Sharing the kinetic energy among the terms of the potential 4 ln r + 2r^(3/2) + r² in two dimensions

In the continuum in two dimensions, H = −∇² + V(r) (ħ = 1, mass ½), with V(r) = 4 ln r + 2r^(3/2) + r². Bound the lowest level E for |m| = 1, |m| = 2 and |m| = 4 by splitting H into three one-term problems. Errors, in brackets, are relative to the kinetic energy.

Bounds are rounded outwards (lower ones down, upper ones up), and the scaled levels ε are rounded down. Errors come from the printed numbers.

Give each term a share x of T = −∇². The lowest level of a sum is at least the sum of the lowest levels, which by scaling are 4[ε − ½ ln(4/x)] for 4 ln r, 2^(4/7) x^(3/7) ε for 2r^(3/2) and √x ε for r². Each ε is the level for coefficients of unit size. It depends on λ, where the centrifugal term is (λ² − ¼)/r². For r², ε = 2 + 2λ. Validated node counts bound ε from below in the other cases. The best shares make ⟨T⟩ equal in the pieces' own ground states. Next, λ²/r² can have its own shares y, so that a piece's kinetic part is proportional to x(−d²/dr² − 1/(4r²)) + yλ²/r², and its own λ is λ√(y/x). The best y make the pieces agree on ⟨1/r²⟩ too. Moments are uncertified, as is a piece's slack, which is its energy in the true state minus its lowest level. Errors are measured from the middle of the true level's interval.

For |m| = 1, λ = 1, and the true level has 6.3170547 < E < 6.3170548, ⟨T⟩ ≈ 4.30 and ⟨1/r²⟩ ≈ 2.32. With ε = 1.38618, 3.49335 and 4, equal shares give 0.575 + 3.242 + 2.309, or E ≥ 6.12 (4.6%), and ⟨T⟩ ≈ 6.00, 4.17 and 3.46. Shares 0.466, 0.317 and 0.217 give 1.2450 + 3.1727 + 1.8633, or E ≥ 6.281 (0.84%), with ⟨T⟩ ≈ 4.29, 4.29 and 4.29, and ⟨1/r²⟩ ≈ 2.49, 2.21 and 2.15. With both kinds of share:
term | x | y | own λ | ε | level | ⟨1/r²⟩ | share of slack
4 ln r | 0.39 | 0.53 | 1.1658 | 1.47804 | 1.2564 | 2.33 | 61%
2r^(3/2) | 0.35 | 0.285 | 0.90238 | 3.34246 | 3.1673 | 2.33 | 11%
r² | 0.26 | 0.185 | 0.84353 | 3.68705 | 1.8800 | 2.32 | 28%
This sums to E ≥ 6.303 (0.33%), so y removes 61% of the error. The radial function r exp(−½(r/b)²) has ⟨H⟩ ≈ 2/b² + 0.845569 + 4 ln b + 3.21672b^(3/2) + 2b². At b = 0.683 that is 4.2873 − 0.6795 + 1.8157 + 0.9330, so E ≤ 6.357 (0.93%). The radial function r exp(−½(r/b)^1.7) has ⟨H⟩ ≈ 1.41943233/b² + 1.4785081 + 4 ln b + 4.1675269b^(3/2) + 2.84867b². At b = 0.574 that is 4.3081509 − 0.7419954 + 1.8123674 + 0.9385684, so E ≤ 6.317092 (0.00087%).

For |m| = 2, λ = 2, and the true level has 10.550033 < E < 10.550034, ⟨T⟩ ≈ 5.66 and ⟨1/r²⟩ ≈ 0.982. With ε = 1.84437, 4.98674 and 6, equal shares give 2.4077 + 4.6276 + 3.4641, or E ≥ 10.499 (0.90%), and ⟨T⟩ ≈ 6.00, 5.95 and 5.20. Shares 0.354, 0.364 and 0.282 give 2.5280 + 4.8055 + 3.1862, or E ≥ 10.519 (0.55%), with ⟨T⟩ ≈ 5.65, 5.66 and 5.65, and ⟨1/r²⟩ ≈ 1.04, 0.962 and 0.942. With both kinds of share:
term | x | y | own λ | ε | level | ⟨1/r²⟩
4 ln r | 0.26 | 0.394 | 2.4620 | 2.00142 | 2.53894 | 0.983
2r^(3/2) | 0.4 | 0.348 | 1.8655 | 4.7906 | 4.80686 | 0.984
r² | 0.34 | 0.258 | 1.7422 | 5.48441 | 3.19793 | 0.984
This sums to E ≥ 10.5437 (0.11%), so y removes 80% of the error. The radial function r² exp(−½(r/b)^1.8) has ⟨H⟩ ≈ 2.32856776/b² + 2.3256392 + 4 ln b + 5.3460231b^(3/2) + 3.8774371b². At b = 0.642 that is 5.6496146 + 0.5529713 + 2.7500043 + 1.5981400, so E ≤ 10.55074 (0.012%).

For |m| = 4, λ = 4, and the true level has 17.787430 < E < 17.787431, ⟨T⟩ ≈ 8.35 and ⟨1/r²⟩ ≈ 0.425. With ε = 2.39627, 7.78024 and 10, equal shares give 4.615 + 7.220 + 5.774, or E ≥ 17.60 (2.2%), and ⟨T⟩ ≈ 6.00, 9.28 and 8.66. Shares 0.24, 0.401 and 0.359 give 3.95826 + 7.81500 + 5.99166, or E ≥ 17.764 (0.28%), with ⟨T⟩ ≈ 8.33, 8.35 and 8.34, and ⟨1/r²⟩ ≈ 0.442, 0.423 and 0.417. With both kinds of share:
term | x | y | own λ | ε | level | ⟨1/r²⟩
4 ln r | 0.16 | 0.258 | 5.0794 | 2.60251 | 3.97229 | 0.425
2r^(3/2) | 0.42 | 0.396 | 3.8840 | 7.6234 | 7.81090 | 0.425
r² | 0.42 | 0.346 | 3.6306 | 9.26111 | 6.00189 | 0.425
This sums to E ≥ 17.7850 (0.029%), so y removes 90% of the error. The radial function r⁴ exp(−½(r/b)^1.8) has ⟨H⟩ ≈ 3.6871972/b² + 3.6046823 + 4 ln b + 8.24745b^(3/2) + 6.794025b². At b = 0.664 that is 8.362964 + 1.966790 + 4.462434 + 2.995458, so E ≤ 17.78765 (0.0026%).